Where Temple's bound loses for ¹Σ⁺, ³Σ⁺ and ³Π in BeH₃⁵⁺ (line with spacings R, 2R and R, R = 1.25 bohr)

Two electrons move in the continuum around fixed nuclei: Be, H(1), H(2) and H(3) lie on a line in that order, with spacings R, 2R and R, where R = 1.25. In atomic units Ĥ = h₁ + h₂ + 1/r₁₂, with h = −∇²/2 − 4/r_Be − 1/r_H(1) − 1/r_H(2) − 1/r_H(3). Energies omit the nuclear repulsion, 1/1.25 + 4/1.25 + 1/2.5 + 1/3.75 + 4/3.75 + 4/5 ≈ 6.533. The point group is C∞v, of whose rotations about the z axis only multiples of 45° are used to sort the states. In each of the sectors ¹Σ⁺ (totally symmetric), ³Σ⁺ and ³Π (transforming like x), the levels are E₀ ≤ E₁ ≤ …, with each multiplet counted once. How is a trial function's residual spread over kinetic energy, and what does weighting it gain?

Bounds are rounded outwards (lower ones and ρ down, upper ones up), and gaps and percentages come from the printed numbers. Gaps, w and w·m are rounded up, and shares of ‖r‖² down.

Certified lower bounds on the levels of h include −9.285 (1σ), −3.862 (2σ), −3.140 (1π), −2.897 (3σ), −2.689 (4σ), −2.009 (2π) and −1.650 (3π). Their sums bound the levels of Ĥ, as the repulsion is positive. Bazley's projection, 1/r₁₂ ≥ (Q r₁₂ Q)⁻¹ with Q spanned by the pairs of 42 orbitals, restores part of it:

sector | some low configurations without repulsion | Bazley's E₀ ≥ | Bazley's E₁ ≥
¹Σ⁺ | (1σ)² −18.570, 1σ 2σ −13.147, 1σ 3σ −12.182 | −16.436 | −12.249
³Σ⁺ | 1σ 2σ −13.147, 1σ 3σ −12.182, 1σ 4σ −11.974 | −12.339 | −11.689
³Π | 1σ 1π −12.425, 1σ 2π −11.294, 1σ 3π −10.935 | −11.568 | −10.852

For a normalized ψ of K symmetrized correlated Gaussians, λ = ⟨Ĥ⟩ is an upper bound and r = (Ĥ − λ)ψ is the residual. If λ < ρ ≤ E₁, then (Ĥ − E₀)(Ĥ − ρ) ≥ 0, which gives Temple's E₀ ≥ λ − ‖r‖²/(ρ − λ). Even with half its kinetic energy, h is certified to stay above −19.8. So with T the electrons' kinetic energy and any s > 0, Ĥ + c ≥ (T + s)/2 for c = 39.6 + s/2. Dividing the product by Ĥ + c discounts the residual's short wavelengths, and gives the weighted bound E₀ ≥ λ − μ(ρ + c)/(ρ − λ) for a certified μ ≥ 2⟨r|(T + s)⁻¹|r⟩. Both norms are rounded up far enough to cover the rounding of λ.

Both norms come from m(t) = ⟨r|exp(−tT)|r⟩, in which kinetic energies above about 1/t are damped: ‖r‖² = m(0), and μ must be at least 2∫exp(−st)m(t)dt over t > 0. That integrand is convex, so trapezoids overestimate it, and any μ ≥ Σ w·m will do. The weight w is exp(−st) times the lengths of the intervals beside t, with 2/s for the unbounded one. Each sector's first table has m for several bases, and that sum for the largest, all rounded up. Its second compares some smaller bases' gaps with their error, estimated by the height δ of their λ above the best one.

¹Σ⁺ has ρ = −12.249, s = 10 and c = 44.6:

t | m, K = 8 | m, K = 32 | m, K = 128 | w | w·m
0 | 39.5 | 6.17 | 1.24 | 2.00×10⁻⁷ | 2.48×10⁻⁷
2×10⁻⁷ | not computed | not computed | 0.119 | 1.00×10⁻⁶ | 1.19×10⁻⁷
1×10⁻⁶ | not computed | not computed | 0.0187 | 4.80×10⁻⁶ | 8.98×10⁻⁸
5×10⁻⁶ | not computed | 0.805 | 0.00433 | 1.90×10⁻⁵ | 8.23×10⁻⁸
2×10⁻⁵ | not computed | 0.334 | 0.00145 | 9.50×10⁻⁵ | 1.38×10⁻⁷
0.0001 | 9.33 | 0.123 | 0.000420 | 0.000480 | 2.02×10⁻⁷
0.0005 | 2.13 | 0.0312 | 0.000109 | 0.00190 | 2.08×10⁻⁷
0.002 | 0.644 | 0.00831 | 3.00×10⁻⁵ | 0.00932 | 2.80×10⁻⁷
0.01 | 0.126 | 0.00196 | 5.86×10⁻⁶ | 0.0435 | 2.55×10⁻⁷
0.05 | 0.0279 | 0.000308 | 7.31×10⁻⁷ | 0.116 | 8.48×10⁻⁸
0.2 | 0.00514 | 4.36×10⁻⁵ | 1.11×10⁻⁷ | 0.0474 | 5.27×10⁻⁹

The sum is at most 1.72×10⁻⁶. With μ = 1.72×10⁻⁶ and λ = −16.2059439 the gap is 1.72×10⁻⁶·32.351/3.9569439 ≤ 0.0000141, against Temple's 1.24/3.9569439 ≤ 0.314. So E₀ ∈ [−16.2059580, −16.2059439].

K | λ | δ | ‖r‖² | μ | Temple gap/δ | weighted gap/δ
2 | −15.863 | 0.343 | 119 | 0.713 | 96 | 19
4 | −16.112 | 0.0939 | 83.1 | 0.202 | 229 | 18
8 | −16.193 | 0.0129 | 39.5 | 0.0276 | 776 | 18
16 | −16.2041 | 0.00184 | 17.6 | 0.00384 | 2418 | 17
32 | −16.20578 | 0.000164 | 6.17 | 0.000398 | 9508 | 20

³Σ⁺ has ρ = −11.689, s = 10 and c = 44.6:

t | m, K = 16 | m, K = 64 | m, K = 256 | w | w·m
0 | 19.5 | 4.34 | 0.910 | 1.00×10⁻⁶ | 9.10×10⁻⁷
1×10⁻⁶ | not computed | not computed | 0.0306 | 5.00×10⁻⁶ | 1.53×10⁻⁷
5×10⁻⁶ | not computed | 0.878 | 0.00803 | 1.90×10⁻⁵ | 1.53×10⁻⁷
2×10⁻⁵ | not computed | 0.421 | 0.00290 | 9.50×10⁻⁵ | 2.76×10⁻⁷
0.0001 | 3.54 | 0.141 | 0.00110 | 0.000480 | 5.28×10⁻⁷
0.0005 | 1.11 | 0.0355 | 0.000420 | 0.00190 | 7.98×10⁻⁷
0.002 | 0.389 | 0.0108 | 0.000168 | 0.00932 | 1.57×10⁻⁶
0.01 | 0.106 | 0.00267 | 3.90×10⁻⁵ | 0.0435 | 1.70×10⁻⁶
0.05 | 0.0211 | 0.000489 | 5.31×10⁻⁶ | 0.116 | 6.16×10⁻⁷
0.2 | 0.00405 | 6.62×10⁻⁵ | 5.60×10⁻⁷ | 0.0474 | 2.66×10⁻⁸

The sum is at most 6.74×10⁻⁶. With μ = 6.74×10⁻⁶ and λ = −12.315229 the gap is 6.74×10⁻⁶·32.911/0.626229 ≤ 0.000355, against Temple's 0.910/0.626229 ≤ 1.46. So E₀ ∈ [−12.315584, −12.315229].

K | λ | δ | ‖r‖² | μ | Temple gap/δ | weighted gap/δ
2 | −11.938 | 0.377 | 77.3 | 0.573 | 823 | 201
4 | −12.165 | 0.150 | 54.1 | 0.189 | 758 | 87
8 | −12.264 | 0.0512 | 38.9 | 0.0796 | 1321 | 89
16 | −12.303 | 0.0122 | 19.5 | 0.0167 | 2603 | 73

³Π has ρ = −10.852, s = 10 and c = 44.6 (its Gaussians also reach ³Φ, which Bazley's bound puts above −10.355):

t | m, K = 16 | m, K = 64 | m, K = 256 | w | w·m
0 | 12.8 | 2.20 | 1.44 | 1.00×10⁻⁶ | 1.44×10⁻⁶
1×10⁻⁶ | not computed | not computed | 0.109 | 5.00×10⁻⁶ | 5.45×10⁻⁷
5×10⁻⁶ | not computed | 0.202 | 0.0211 | 1.90×10⁻⁵ | 4.01×10⁻⁷
2×10⁻⁵ | 3.82 | 0.0903 | 0.00648 | 9.50×10⁻⁵ | 6.16×10⁻⁷
0.0001 | 0.992 | 0.0301 | 0.00227 | 0.000480 | 1.09×10⁻⁶
0.0005 | 0.321 | 0.0109 | 0.000818 | 0.00190 | 1.56×10⁻⁶
0.002 | 0.145 | 0.00428 | 0.000308 | 0.00932 | 2.88×10⁻⁶
0.01 | 0.0409 | 0.00112 | 6.88×10⁻⁵ | 0.0435 | 3.00×10⁻⁶
0.05 | 0.00886 | 0.000190 | 1.03×10⁻⁵ | 0.116 | 1.20×10⁻⁶
0.2 | 0.00142 | 3.24×10⁻⁵ | 1.40×10⁻⁶ | 0.0474 | 6.64×10⁻⁸

The sum is at most 1.28×10⁻⁵. With μ = 1.28×10⁻⁵ and λ = −11.542015 the gap is 1.28×10⁻⁵·33.748/0.690015 ≤ 0.000627, against Temple's 1.44/0.690015 ≤ 2.09. So E₀ ∈ [−11.542642, −11.542015].

K | λ | δ | ‖r‖² | μ | Temple gap/δ | weighted gap/δ
2 | −11.205 | 0.337 | 71.8 | 0.532 | 604 | 151
4 | −11.450 | 0.0920 | 51.9 | 0.155 | 943 | 95
8 | −11.522 | 0.0200 | 29.1 | 0.0297 | 2172 | 75

At most 2.72 m(t) of ‖r‖² can lie at kinetic energies T < 1/t, so the rest lies higher. That share is shown for the largest basis, using a lower bound on its ‖r‖². The table also gives the factors by which the error and the two norms fall as K grows, and the enclosure's width relative to the ionization energy (the ion's ground energy, from a separate trial function, less this level's upper bound: −9.272 + 16.205 = 6.933 for ¹Σ⁺, −9.272 + 12.315 = 3.043 for ³Σ⁺, −9.272 + 11.542 = 2.270 for ³Π).

sector | share of ‖r‖² | K | δ falls by | μ by | ‖r‖² by | width | seconds for the largest basis
¹Σ⁺ | 1 − 2.72·0.119/1.23 ≥ 73% at T > 5000000 | 8 → 32 | 79 | 69 | 6.4 | 0.00020% | 8.9
³Σ⁺ | 1 − 2.72·0.0306/0.909 ≥ 90% at T > 1000000 | 4 → 16 | 12 | 11 | 2.8 | 0.012% | 33
³Π | 1 − 2.72·0.109/1.42 ≥ 79% at T > 1000000 | 2 → 8 | 17 | 18 | 2.5 | 0.028% | 49